Consistent marginals for the spin-(½, 1) XXZ bond-alternating chain with single-ion anisotropy

Each cell n ∈ ℤ has spins aₙ and bₙ of lengths ½ and 1 (ħ = 1), and

H = Σₙ [aˣₙbˣₙ + aʸₙbʸₙ + 2 aᶻₙbᶻₙ + 0.5 (bˣₙaˣₙ₊₁ + bʸₙaʸₙ₊₁) + bᶻₙaᶻₙ₊₁ − 0.25 (bᶻₙ)²].

Bound the ground-state energy per cell, e, by requiring a cluster's density matrix to look translation invariant.

Gaps and percentages come from the printed, rounded numbers, unless stated otherwise.

On the consecutive sites b₁, a₂, b₂, a₃, b₃ (written b₁…b₃), sharing each term equally among its copies gives

K = (1/2) (aˣ₂bˣ₂ + aʸ₂bʸ₂ + aˣ₃bˣ₃ + aʸ₃bʸ₃ + bᶻ₁aᶻ₂ + bᶻ₂aᶻ₃) + aᶻ₂bᶻ₂ + aᶻ₃bᶻ₃ + (1/4) (bˣ₁aˣ₂ + bʸ₁aʸ₂ + bˣ₂aˣ₃ + bʸ₂aʸ₃) − (1/12) [(bᶻ₁)² + (bᶻ₂)² + (bᶻ₃)²],

whose translates add up to H. The lowest sectors of K begin at −1.648 for total Sᶻ = 0 (26 states), −1.726 for ±1 (22) and −1.98269 for ±2 (13). So e ≥ −1.98269 (bounds are verified and rounded outwards). Averaged over translations, the true state has the same reduced density matrix (marginal) on b₁a₂b₂ and b₂a₃b₃, and minimizing ⟨K⟩ under that condition raises the bound to −1.95870. To see what matters, each row below requires one more operator to have the same mean on all its copies in the cluster. Each was picked for its gain and simplicity, from up to 13 tried at that step.

operator | copies' means in the previous optimal density matrix | e ≥ | part of the full gain so far | lost if only this row is dropped (from unrounded values)
(bᶻₙ)² | 0.986, 0.932, 0.917 | −1.96770 | 62% | 35%
aˣₙbˣₙ + aʸₙbʸₙ | −0.320, −0.341 | −1.96341 | 80% | 20%
bˣₙaˣₙ₊₁ + bʸₙaʸₙ₊₁ | −0.19, −0.11 | −1.96037 | 93% | 1%
(bₙ·bₙ₊₁)² | 1.004, 1.000 | −1.95967 | 96% | under 0.1%
{aₙ₊₁·bₙ, bₙ·bₙ₊₁} (anticommutator) | −1.326, −1.312 | −1.95947 | 97% | 2%
bᶻₙaᶻₙ₊₁(bᶻₙ₊₁)² | −0.432, −0.435 | −1.95931 | 97% | 1%
bˣₙaˣₙ₊₁(bᶻₙ₊₁)² + bʸₙaʸₙ₊₁(bᶻₙ₊₁)² | −0.135, −0.132 | −1.95893 | 99% | 2%

The multipliers of these conditions add terms that cancel between translates. Rounded, they give the certificate

K′ = 0.87 (aˣ₂bˣ₂ + aʸ₂bʸ₂) + 0.13 (aˣ₃bˣ₃ + aʸ₃bʸ₃) + aᶻ₂bᶻ₂ + aᶻ₃bᶻ₃ + 0.5 (bˣ₁aˣ₂ + bʸ₁aʸ₂) + 0.5 bᶻ₁aᶻ₂ + 0.5 bᶻ₂aᶻ₃ + 0.28 (bᶻ₁)² − 0.94 (bᶻ₂)² + 0.41 (bᶻ₃)² − 0.08 (b₁·b₂)² + 0.08 (b₂·b₃)² − 0.07 {a₂·b₁, b₁·b₂} + 0.07 {a₃·b₂, b₂·b₃} + 0.29 bᶻ₁aᶻ₂(bᶻ₂)² − 0.29 bᶻ₂aᶻ₃(bᶻ₃)² − 0.28 [bˣ₁aˣ₂(bᶻ₂)² + bʸ₁aʸ₂(bᶻ₂)²] + 0.28 [bˣ₂aˣ₃(bᶻ₃)² + bʸ₂aʸ₃(bᶻ₃)²].

The lowest sectors of K′ begin at −1.95912 for total Sᶻ = 0, −1.95929 for ±1 and −1.95891 for ±2. So e ≥ −1.95929. The last row's −1.95893 uses the multipliers before rounding, and the full −1.95870 uses all the conditions, in separate certificates.

Matrix-product states of bond dimension χ give e ≤ −1.95743 (χ = 2), −1.958196 (χ = 4) and −1.958202 (χ = 8 to 32). The best product state found has −1.750000, so the correlation energy is about 0.208202. The table's three lower bounds impose no condition, equal means for the terms of H, and equal marginals. The gap from the third to −1.958202 is given relative to the correlation energy.

best cluster tried of each length | states | no condition | terms of H | marginals | gap | time
b₁a₂b₂ | 18 | −2.004 | −1.978 | −1.978 | 9.5% | 0.04 s
a₁…b₂ | 36 | −1.996 | −1.9645 | −1.9645 | 3.0% | 0.06 s
b₁…b₃ | 108 | −1.98269 | −1.9601 | −1.95870 | 0.24% | 0.1 s
a₁…b₃ | 216 | −1.982 | −1.95908 | −1.95847 | 0.13% | 0.1 s
a₁…a₄ | 432 | −2.010 | −1.95867 | −1.958219 | 0.0082% | 0.4 s

Hence −1.958219 ≤ e ≤ −1.958202. The lower bound comes from the marginals on a₁…a₄, by a separate certificate that is not printed. On a₁…a₄, operators outside H close 96% of the gap left at −1.95867.

uncertified mean (a selection) | optimum on 5 spins | on 7 | trial state
aˣₙbˣₙ + aʸₙbʸₙ | −0.336 | −0.336 | −0.336
aᶻₙbᶻₙ | −0.456 | −0.457 | −0.457
bˣₙaˣₙ₊₁ + bʸₙaʸₙ₊₁ | −0.135 | −0.132 | −0.132
bᶻₙaᶻₙ₊₁ | −0.410 | −0.410 | −0.410
(bᶻₙ)² | 0.932 | 0.933 | 0.933
(bₙ·bₙ₊₁)² | 1.002 | 1.002 | 1.002
{aₙ₊₁·bₙ, bₙ·bₙ₊₁} | −1.315 | −1.312 | −1.311
bᶻₙaᶻₙ₊₁(bᶻₙ₊₁)² | −0.433 | −0.434 | −0.434

The optimum has entropy 1.37 bits on b₁…b₃ but 1.41 on b₁a₂b₂, a drop that no translation-invariant state can have. On a₁…a₄ the drop is 0.039 bits.

With coefficient g on O = (bᶻₙ)², equal marginals within a₁…a₄ and freshly optimized trial states with χ ≤ 16 give:

g | e ≥ | e ≤ | product state | gap | ⟨O⟩ at the optimum | in the trial state
−0.125 | −1.841987 | −1.841965 | −1.625000 | 0.010% | 0.927 | 0.927
−0.25 | −1.958219 | −1.958202 | −1.750000 | 0.0082% | 0.933 | 0.933
−0.375 | −2.075134 | −2.075121 | −1.875000 | 0.0065% | 0.938 | 0.938
−0.5 | −2.192654 | −2.192643 | −2.000000 | 0.0057% | 0.942 | 0.942
−0.75 | −2.429248 | −2.429241 | −2.250000 | 0.0039% | 0.950 | 0.950